Moment bounds for ions of spin 1/2 and 1 joined by a ligand at 150°

The cluster has five orbitals and seven electrons, with model parameters in eV:
- ion A: orbital d₁ at ε = −1; U = 4
- ligand L: orbitals x and y at ε = −8; U = 4, J = 0.8
- ion B: orbitals d₁ and d₂ at ε = −3.8; U = 4, J = 0.6
Each atom has Σ εᵢnᵢ + U Σ nᵢ↑nᵢ↓, plus Kanamori's (U − 5J/2)nᵢnⱼ − 2J Sᵢ·Sⱼ + J(c†ᵢ↑c†ᵢ↓cⱼ↓cⱼ↑ + h.c.) for each pair of its orbitals. The hopping −t Σσ (c†ᵢσ cⱼσ + h.c.) has t = 0.58 for A(d₁)–L(x); t = −0.58 for B(d₁)–L(x); t = 0.16 for A(d₁)–L(y) and B(d₁)–L(y).

E(S) is this finite model's lowest energy with total spin S, measured from −22.4 eV, the rounded minimum without hopping. Do high-degree operators on single atoms or bilinears between atoms give the better lower bound?

Bounds are rounded outwards (lower ones down, upper ones up). Gaps and percentages come from the printed numbers, and those marked ≤ are rounded up.

Writing n(s) for n electrons with spin s, the interacting atoms have these lowest energies at and near their fillings:
- A: 0(0) at 0; 1(1/2) at −1; 2(0) at 2
- L: 2(0) at −12.8; 2(1) at −14.4; 3(1/2) at −16; 4(0) at −16
- B: 1(1/2) at −3.8; 2(0) at −4.2; 2(1) at −5.4; 3(1/2) at −2.4

Without hopping, a lowest state has 1(1/2) on A, 4(0) on L and 2(1) on B, at −1 − 16 − 5.4. With it, numerical eigenvectors give E(1/2) ≤ −0.23783 and E(3/2) ≤ −0.22615. For certified lower bounds we minimize ⟨H⟩ over symmetric moments that make ⟨X†Y⟩ positive semidefinite for X and Y in one list for the whole cluster, in a state annihilated by Σnᵢ − 7, by the total Sᶻ − S and S⁺, and by operators that lead to an impossible sector. The list always has 1, c, c† and the bilinears within each atom.

One route adds the bilinears between atoms, which gives the D, Q and G conditions. The other makes each interacting atom's density matrix positive, and adds the spin-½ parts of its cubic operators c†cc and quintic ones c†c†ccc, with adjoints, in which just one orbital, a hopping one, appears an odd number of times. For example, with L's orbitals numbered in order, the commutator of c₁↑ with that atom's energy is −8c₁↑ + 4n₁↓c₁↑ + 1.6n₂↑c₁↑ + 2.4n₂↓c₁↑ − 0.8S⁻₂c₁↓ + 0.8c†₁↓c₂↓c₂↑. Spin dressing adds Sᶻc↑ + S⁻c↓, with an ion's spin and another atom's hopping electron.

constraints | moments for each S | seconds | E(1/2) ≥ | E(3/2) ≥ | gap/|E(1/2)|
atomic density matrices | 127, 127 | 0.1 | −0.389 | −0.22660 | 64%
those + cubic | 277, 277 | 0.5 | −0.2456 | −0.22619 | 3.3%
those + cubic + quintic | 549, 549 | 1.6 | −0.2452 | −0.22616 | 3.1%
DQG | 273, 273 | 0.4 | −0.23784 | −0.22616 | ≤0.01%
DQG + atomic density matrices | 285, 285 | 0.9 | −0.23784 | −0.22616 | ≤0.01%
both routes | 645, 645 | 2.6 | −0.23784 | −0.22616 | ≤0.01%
both + spin dressing | 847, 847 | 6.2 | −0.23784 | −0.22616 | ≤0.01%

For the doublet, which hopping takes down to −0.238 eV, DQG ends within 0.01 meV, while the atomic route leaves 7.37 meV. The trial states put the quartet 11.68 meV above the doublet, and the table proves at least 11.67 meV. These are some uncertified optimal moments for S = 1/2, each rounded on its own, where a hop is Σσ (c†c + h.c.).

mean of | first row | with cubic | DQG | last row | trial state, symmetrized
electrons in A(d₁) | 1.000 | 1.032 | 1.037 | 1.037 | 1.037
electrons in L(x) | 1.876 | 1.924 | 1.931 | 1.931 | 1.931
electrons in L(y) | 1.998 | 1.995 | 1.996 | 1.996 | 1.996
electrons in B(d₁) | 1.000 | 1.038 | 1.037 | 1.037 | 1.037
electrons in B(d₂) | 1.126 | 1.012 | 1.000 | 1.000 | 1.000
spin squared on A | 0.750 | 0.725 | 0.721 | 0.721 | 0.721
spin squared on B | 1.835 | 1.933 | 1.952 | 1.952 | 1.952
hop A(d₁)–L(x) | 0.658 | 0.406 | 0.380 | 0.380 | 0.380
hop A(d₁)–L(y) | 0.030 | 0.094 | 0.089 | 0.089 | 0.089
hop L(x)–B(d₁) | −0.654 | −0.400 | −0.380 | −0.380 | −0.380
hop L(y)–B(d₁) | 0.029 | 0.092 | 0.088 | 0.088 | 0.088
spin product of A and B | −0.875 | −0.935 | −0.942 | −0.942 | −0.942

Scaling every hopping changes the comparison as follows, leaving out S = 3/2 (within 1 meV throughout).

S | factor | E(S) ≤ | with cubic | gap | DQG | gap
1/2 | 0.25 | −0.015069 | −0.015106 | 0.25% | −0.015070 | ≤0.01%
1/2 | 0.5 | −0.060107 | −0.06066 | 0.92% | −0.060108 | ≤0.01%
1/2 | 2 | −0.91572 | −0.9867 | 7.8% | −0.91574 | ≤0.01%
1/2 | 4 | −3.21769 | −3.402 | 5.7% | −3.21771 | ≤0.01%